Barta bounds for the 2pπ level of LiHe⁴⁺ at R = 2.5

An electron in ℝ³ has H = −½Δ − 3/r_A − 2/r_B in atomic units, with A and B fixed 2.5 apart. With ξ = (r_A+r_B)/2.5 and η = (r_B−r_A)/2.5, 2pπ is ρe^(iφ)f(ξ)g(η), in cylindrical ρ and φ, where f has no node and g has no node. We enclose its energy E without any integral.

Bounds are rounded outwards (lower ones down, upper ones up). Gaps come from the printed bounds.

The atomic ψ = ρe^(iφ)exp(−(3/2)r_A) has Hψ/ψ = −9/8 − 2/r_B, which has no floor. With both cusps, ρe^(iφ)exp(−(3/2)r_A − r_B) has Hψ/ψ = −13/8 − (3/2)cos θ, where AB subtends θ at the electron, so −25/8 ≤ E ≤ −1/8.

For E = −(8/25)p², 2r_Ar_B(H−E) acts on fg as the sum of
X = −(ξ²−1)∂² − 4ξ∂ + p²(ξ²−1) − 12.5ξ and Y = −(1−η²)∂² + 4η∂ + p²(1−η²) − 2.5η.
X's lowest eigenvalue α and Y's lowest β grow with p and cancel at 2pπ, so α + β ≥ 0 at some p proves E ≥ −(8/25)p². By Barta's inequality they lie within the ranges of Xf/f and Yg/g for positive trial functions.

From below, take p = 2.445, t = (ξ−1)/(ξ+1) in [0,1), and f = (ξ+1)^(0.56) e^(−2.445ξ)h(t). Then Xf/f has the term (4.89×2.56 − 12.5)ξ ≥ 0.0184, and the rest is −3.8584 − 0.8736t − [t(1−t)²h″ + (2 − 10.66t − 1.12t²)h′]/h. Put h = exp(∫v dt) with v = 0.08. That makes the rest
−4.0184 − 0.0272t + 0.1024t² − 0.0064t³,
whose turning and end values are −4.0184 at t = 0, −4.0202 at 0.13 and −3.9496 at 1. Adding the ξ term's 0.0184, α ≥ −4.002.
Put g = exp(∫v dη) with v = 0.91 + 1.08η − 0.36η². Then Yg/g = 5.9780 − 2.5η − 5.9780η² − (1−η²)(1.9081 + 1.2456η + 0.5112η² − 0.7776η³ + 0.1296η⁴) + 4η(0.91 + 1.08η − 0.36η²)
= 4.0699 − 0.1056η − 0.2611η² + 0.5832η³ + 0.3816η⁴ − 0.7776η⁵ + 0.1296η⁶,
whose turning and end values are 4.6200 at η = −1, 4.0287 at −0.58, 4.0782 at −0.14, 4.0250 at 0.44, 4.0530 at 0.83 and 4.0200 at 1. So β ≥ 4.020, α + β ≥ 0.018, and E ≥ −(8/25)(2.445)² ≥ −1.9130. Here and below, coefficients are shown rounded, but each step and value uses the exact ones.

From above, take p = 2.435, and f = (ξ+1)^(0.566) e^(−2.435ξ)h(t). Then Xf/f has the term (4.87×2.566 − 12.5)ξ ≤ −0.00358, and the rest is −3.8884 − 0.8864t − [t(1−t)²h″ + (2 − 10.608t − 1.132t²)h′]/h. Put h = exp(∫v dt) with v = 0.076. That makes the rest
−4.0404 − 0.0859t + 0.0976t² − 0.0058t³,
whose turning and end values are −4.0404 at t = 0, −4.0599 at 0.46 and −4.0345 at 1. Adding the ξ term's −0.00358, α ≤ −4.038.
Put g = exp(∫v dη) with v = 0.946 + 1.001η − 0.328η². Then Yg/g = 5.9292 − 2.5η − 5.9292η² − (1−η²)(1.8959 + 1.2379η + 0.3814η² − 0.6567η³ + 0.1076η⁴) + 4η(0.946 + 1.001η − 0.328η²)
= 4.0333 + 0.0461η − 0.4107η² + 0.5825η³ + 0.2738η⁴ − 0.6567η⁵ + 0.1076η⁶,
whose turning and end values are 4.0320 at η = −1, 3.7835 at −0.75, 4.0347 at 0.07, 4.0239 at 0.43, 4.0326 at 0.74 and 3.9760 at 1. So β ≤ 4.035, α + β ≤ −0.003, and E ≤ −(8/25)(2.435)² ≤ −1.8973.

At p = 2.445, α's floor −4.002 becomes −4.72 without the coefficient 0.08. At p = 2.445, β's floor 4.020 becomes 0.38 without the coefficient 0.91, −0.30 without the coefficient 1.08 and 3.18 without the coefficient −0.36. Without (ξ+1)^(0.56), Xf/f would fall like −2.72ξ and give no bound.

Tuning p and the polynomials in the two exponents, of the listed degrees in t and η, gives these bounds on E. It starts from a fit to the finite-difference results below. The slack is how far the floors lie under α and β at the true p.
degrees | lower | upper | gap/(−E) | slack under α, β | time
0, 0 | −4.19 | −1.57 | 138% | 0.7, 7 | 4 ms
0, 1 | −3.13 | −1.80 | 70% | 0.7, 4 | 30 ms
1, 2 | −1.955 | −1.874 | 4.3% | 0.001, 0.3 | 70 ms
1, 3 | −1.9079 | −1.8991 | 0.46% | 0.001, 0.02 | 80 ms
2, 4 | −1.9069 | −1.9011 | 0.30% | 6×10⁻⁵, 0.02 | 80 ms
3, 6 | −1.90451 | −1.90425 | 0.014% | <10⁻⁶, 0.001 | 0.1 s
4, 8 | −1.904346 | −1.904331 | 0.00079% | <10⁻⁶, 4×10⁻⁵ | 0.1 s

Finite differences, uncertified, give E ≈ −1.90434 and α = −β ≈ −4.028. At degree 3, the best Yg/g touches its floor at −0.58 (weight 0.13), 0.45 (weight 0.72) and 1.00 (weight 0.15), the weights being the Lagrange multipliers of the search for the highest floor. As a distribution these have ⟨η⟩ = 0.40 and ⟨η²⟩ = 0.34, against the true 0.39 and 0.32.